Ground-state energy of soft matter in 3 dimensions with the dome-shaped repulsion max(0, 1 − (r/1.7)²)²

Identical classical particles lie in 3 dimensions at mean density 1, with the pair energy v(r) = max(0, 1 − (r/1.7)²)². They may coincide. Bound e₀, the infimum of the energy per particle e over all periodic configurations, with any cell and any number of particles in it.

Bounds are rounded outwards (lower ones down, upper ones up) after allowing for numerical error, which can move even a round value. Unless stated otherwise, gaps come from the printed bounds.

Poisson summation gives, for any smooth and rapidly falling radial h,
e = [ĥ(0) − h(0)]/2 + ½ Σ n (v − h)(r) + ½ Σ m ĥ(k),
where n is the mean number of partners at distance r, m ≥ 0 is the Bragg intensity at |k| > 0 (1 for each reciprocal vector of a lattice), and transforms use exp(−2πik·x). The first term is Cohn and Kumar's bound if h ≤ v and ĥ ≥ 0. Numerically v̂(0) = 4.704, and v̂ dips to −0.10 at k = 0.77, so h = v isn't allowed. The bcc crystal has its first Bragg shell at 1.122, and putting that at the dip would take (1.122/0.77)³ = 3.1 particles per site.

The best trial crystal from a wider scan, and four of its rivals, with each pair on a site costing v(0) = 1. Both v and e use the unrounded r, and e covers all shells, with the tail bounded.
crystal | per site | first three r (n) on other sites | v(r) | e, at most
fcc | 3 | 1.619 (36), 2.289 (18), 2.804 (72) | 0.00868, 0, 0 | 1.1563
ideal hcp | 3 | 1.619 (36), 2.289 (18), 2.644 (6) | 0.00868, 0, 0 | 1.1563
bcc | 3 | 1.574 (24), 1.817 (18), 2.57 (36) | 0.0205, 0, 0 | 1.246
fcc | 4 | 1.782 (48), 2.52 (24), 3.086 (96) | 0, 0, 0 | 1.501
bcc | 4 | 1.732 (32), 2 (24), 2.828 (48) | 0, 0, 0 | 1.501

A certificate of degree 3. With x = 0.5πr² and y = πk²/0.5, the transform takes x, x², x³ times e⁻ˣ to 1.5 − y, 3.75 − 5y + y², 13.125 − 26.25y + 10.5y² − y³ times 0.5^(−3/2) e⁻ʸ. So
h = (0.997 + 0.0918x + 0.185x² − 0.058x³) e⁻ˣ has
ĥ = 0.5^(−3/2) (1.0672 + 0.5057y − 0.424y² + 0.058y³) e⁻ʸ.
Interval arithmetic proves h ≤ v and ĥ ≥ 0. It's nearly tight at r = 0 (v = 1.000, h = 0.9970), r = 1.65 (v = 0.003359, h = 0.003289) and k = 0.81 (ĥ = 0.00044). With ĥ(0) = 3.0185 it gives e₀ ≥ 1.01.

Higher degrees, verified in the same way, with the best of five widths. Gaps are relative to the upper bound. The shells (uncertified) are the first with a weight over 0.001 in the relaxed optimum, the cheapest n, m ≥ 0 that obey Poisson's formula to that degree. No configuration need have them.
degree | x/πr² | r (n) | k (m) | lower bound | gap | seconds (for that width)
3 | 0.5 | 0 (1.9), 1.652 (42.5) | 0.812 (14.6) | 1.017 | 12% | 0.02
7 | 0.5 | 0 (1.98), 1.647 (40.4), 2.763 (101) | 0.794 (13.5), 1.333 (33.7) | 1.0693 | 7.5% | 0.04
15 | 0.5 | 0 (1.99), 1.646 (40.1), 2.699 (75.6) | 0.793 (13.4), 1.299 (25.2) | 1.0755 | 7.0% | 0.05
27 | 0.5 | 0 (1.99), 1.646 (40.1), 2.696 (74.5) | 0.793 (13.4), 1.298 (24.9) | 1.0756 | 7.0% | 0.1
41 | 1 | 0 (1.99), 1.646 (40.1), 2.696 (74.4) | 0.792 (13.4), 1.298 (24.9) | 1.0757 | 7.0% | 0.2
So 1.0757 ≤ e₀ ≤ 1.1563.

The gap, from unrounded values, shell by shell in the best trial state:
shell | n or m | share of gap
r = 0 | 2 | under 0.1%
r = 1.619 | 36 | 13.4%
r = 2.289 | 18 | 35.6%
k = 0.757 | 8 | 17.3%
k = 0.874 | 6 | 28.0%
k = 1.235 | 12 | 2.5%
Farther shells supply 3.2%.

The last h also proves e₀ ≥ 1.5757ρ − 0.5 at every density ρ. If no two particles are closer than r₀, h ≤ v is only needed beyond it, and degree 41 gives e ≥ 1.0820 for r₀ = 0.1, e ≥ 1.1033 for r₀ = 0.2 and e ≥ 1.1778 for r₀ = 0.3. So no configuration that keeps all particles 0.3 apart can reach e₀.